Band minimum with Rashba spin–orbit coupling, in a hexagonal lattice with plane group p6

A spin-½ particle in the infinite plane has H = p² + 0.5 p₁σy − 0.5 p₂σx + V, where p₁ and p₂ are the components of −i∇ along ∇x and across it (on the side of ∇y), and

V = −1.5 C₁ − 0.8 C₂
C₁ = cos 2x + cos 2y + cos(2x − 2y)
C₂ = cos(3x − y) + cos(2x − 3y) + cos(x + 2y)

The coordinates are the phases bᵢ·r of the cell's reciprocal basis, so ∇² = ∂x² + ∂x∂y + ∂y², with energies in units of ħ²b₁²/2m. Reciprocal vectors G = (h, j) have integer entries, and |G|² = h² + hj + j². Bound its least energy E₁ over all Bloch vectors.

Bounds are rounded outwards (lower ones down, upper ones up), and squared distances are rounded up. Percentages come from the printed numbers.

Term by term, V ≥ v = −(1.5×3 + 0.8×3) = −6.9. First bound E₀, the least energy of p² + V, whose eigenfunction is positive and so fully symmetric.

function | t = p² | mean square
f₁ = 1 | 0 | 1
f₂ = cos x + cos y + cos(x − y) | 1 | 3/2
f₃ = cos(2x − y) + cos(x − 2y) + cos(x + y) | 3 | 3/2
f₄ = cos 2x + cos 2y + cos(2x − 2y) | 4 | 3/2
f₅ = cos(3x − y) + cos(2x − 3y) + cos(x + 2y) | 7 | 3/2
f₆ = cos 3x + cos 3y + cos(3x − 3y) | 9 | 3/2
f₇ = cos(4x − 2y) + cos(2x − 4y) + cos(2x + 2y) | 12 | 3/2
f₈ = cos(4x − 3y) + cos(3x + y) + cos(x − 4y) | 13 | 3/2
f₉ = cos 4x + cos 4y + cos(4x − 4y) | 16 | 3/2
f₁₀ = cos(5x − 3y) + cos(3x + 2y) + cos(2x − 5y) | 19 | 3/2
f₁₁ = cos(5x − y) + cos(4x − 5y) + cos(x + 4y) | 21 | 3/2

C₁f₁ = f₄
C₂f₁ = f₅
Vf₁ = −1.5 f₄ − 0.8 f₅
C₁f₄ = (3/2) f₁ + f₄ + f₇ + (1/2) f₉
C₂f₄ = (1/2) f₂ + (1/2) f₃ + (1/2) f₆ + (1/2) f₈ + (1/2) f₁₀ + (1/2) f₁₁
Vf₄ = −2.25 f₁ − 0.4 f₂ − 0.4 f₃ − 1.5 f₄ − 0.4 f₆ − 1.5 f₇ − 0.4 f₈ − 0.75 f₉ − 0.4 f₁₀ − 0.4 f₁₁

Orthogonal to f₁ and f₄, p² + V ≥ t + v ≥ 1 − 6.9 = −5.9. So E = −5.922 is a lower bound if the Schur complement of p² + V − E on f₁ and f₄ is nonnegative. Each other function lowers that by at most the product of its couplings over t + v − E, which leaves [[a, b], [b, c]], with
a = 5.922 − 0.96/6.022 ≥ 5.7625
c = 12.633 − 0.24/0.022 − 0.24/2.022 − 0.24/8.022 − 3.375/11.022 − 0.24/12.022 − 0.84375/15.022 − 0.24/18.022 − 0.24/20.022 ≥ 1.1676
b = −2.25
As a > 0 and ac ≥ b², E₀ ≥ −5.922. From above, f₁ + u f₄ has energy (−4.5 u + 3.75 u²)/(1 + 1.5 u²), and u = 0.43 gives E₀ ≤ −0.972. More functions give −1.7840 ≤ E₀ ≤ −1.7839.

Without V the least energy is min [p² − 0.5 |p|] = −0.0625, so E₁ ≥ −6.963. Multiplying the minimizing spinor plane wave by that eigenfunction gives E₁ ≤ E₀ − 0.0625 ≤ −1.846. Completing squares, H = (p₁ + 0.25σy)² + (p₂ − 0.25σx)² − 0.125 + V. A gauge field, even a matrix one, can't bring the kinetic energy below that of the spinor's modulus, so this diamagnetic inequality gives E₁ ≥ E₀ − 0.125 ≥ −1.9090. Or give a share s of p² to the spin terms and the rest to V, and add the two parts' least energies. These rows include the best of s = 0.1, 0.2, …, 0.9:

s | spin part ≥ | lattice part ≥ | E₁ ≥
0.2 | −0.313 | −2.235 | −2.548
0.4 | −0.157 | −2.780 | −2.937

V's symmetries, with the spin turned to match, and time reversal leave 1/6 of the zone, a triangle with corners Γ = (0, 0), K′ = (2/3, −1/3) and K = (1/3, 1/3). Keep 374 spinor waves, and use H ≥ p² − 0.5 |p| − 6.9 on the rest, with |p| ≥ |G| − max |k|, in a Schur complement at energy 0.4, to get a lower matrix. Cut the domain into cells, and let μ be the lower matrix's least eigenvalue at k, which is at most the lowest band there. For any point c, μ − |k − c|² is concave in k, so its least value at the corners bounds the whole cell. With rounded entries, eight triangles give E₁ ≥ −1.928:

corners | μ there | c | squared distance to c | least difference
Γ, (1/6, −1/12), (1/6, 1/6) | −1.906, −1.907, −1.907 | (0.09, 0.08) | 0.022, 0.021, 0.021 | −1.928
(1/6, −1/12), (1/3, −1/6), (1/6, 1/6) | −1.907, −1.907, −1.907 | (0.25, 0) | 0.021, 0.021, 0.021 | −1.928
(1/6, 1/6), (1/3, −1/6), (1/3, 1/12) | −1.907, −1.907, −1.907 | (0.25, 0) | 0.021, 0.021, 0.021 | −1.928
(1/6, 1/6), (1/3, 1/12), K | −1.907, −1.907, −1.906 | (0.25, 0.25) | 0.021, 0.021, 0.021 | −1.928
(1/3, −1/6), (1/2, −1/4), (1/2, 0) | −1.907, −1.907, −1.906 | (0.42, −0.09) | 0.021, 0.020, 0.022 | −1.928
(1/3, −1/6), (1/2, 0), (1/3, 1/12) | −1.907, −1.906, −1.907 | (0.41, −0.08) | 0.021, 0.022, 0.021 | −1.928
(1/3, 1/12), (1/2, 0), K | −1.907, −1.906, −1.906 | (0.41, 0.17) | 0.021, 0.022, 0.021 | −1.928
(1/2, −1/4), K′, (1/2, 0) | −1.907, −1.906, −1.906 | (0.58, −0.17) | 0.020, 0.021, 0.022 | −1.928

Ritz's value at (1/4, 0), found by the bisection below, gives E₁ ≤ −1.90624. The slack is the distance to the best upper bound, as a share of E₀ − E₁ ≈ 0.122. Now bisect the worst cell repeatedly, each half keeping its parent's bound if that is better. Here the corner values and distances aren't rounded.

method | E₁ ≥ | slack | time
diamagnetic | −1.9090 | 2.3% | –
sharing, s = 0.2 | −2.548 | 526% | –
one triangle | −2.017 | 91% | 0.3 s
eight triangles | −1.928 | 18% | 2.7 s
30 triangles | −1.9129 | 5.5% | 7.9 s
120 triangles | −1.9077 | 1.2% | 30 s
500 triangles | −1.90660 | 0.30% | 140 s

So −1.90660 ≤ E₁ ≤ −1.90624. At Γ the band is at least −1.90539, so the minimum isn't there. The spin terms gain between 1.95 and 1.97 times what they do without V. At other couplings:

spin–orbit terms times | E₀ − E₁ | without V | a near-best k
0.5 | [0.030, 0.032] | 0.016 | (0.25, 0)
1 | [0.122, 0.123] | 0.063 | (0.25, 0)
1.5 | [0.271, 0.273] | 0.141 | (0.67, −0.33)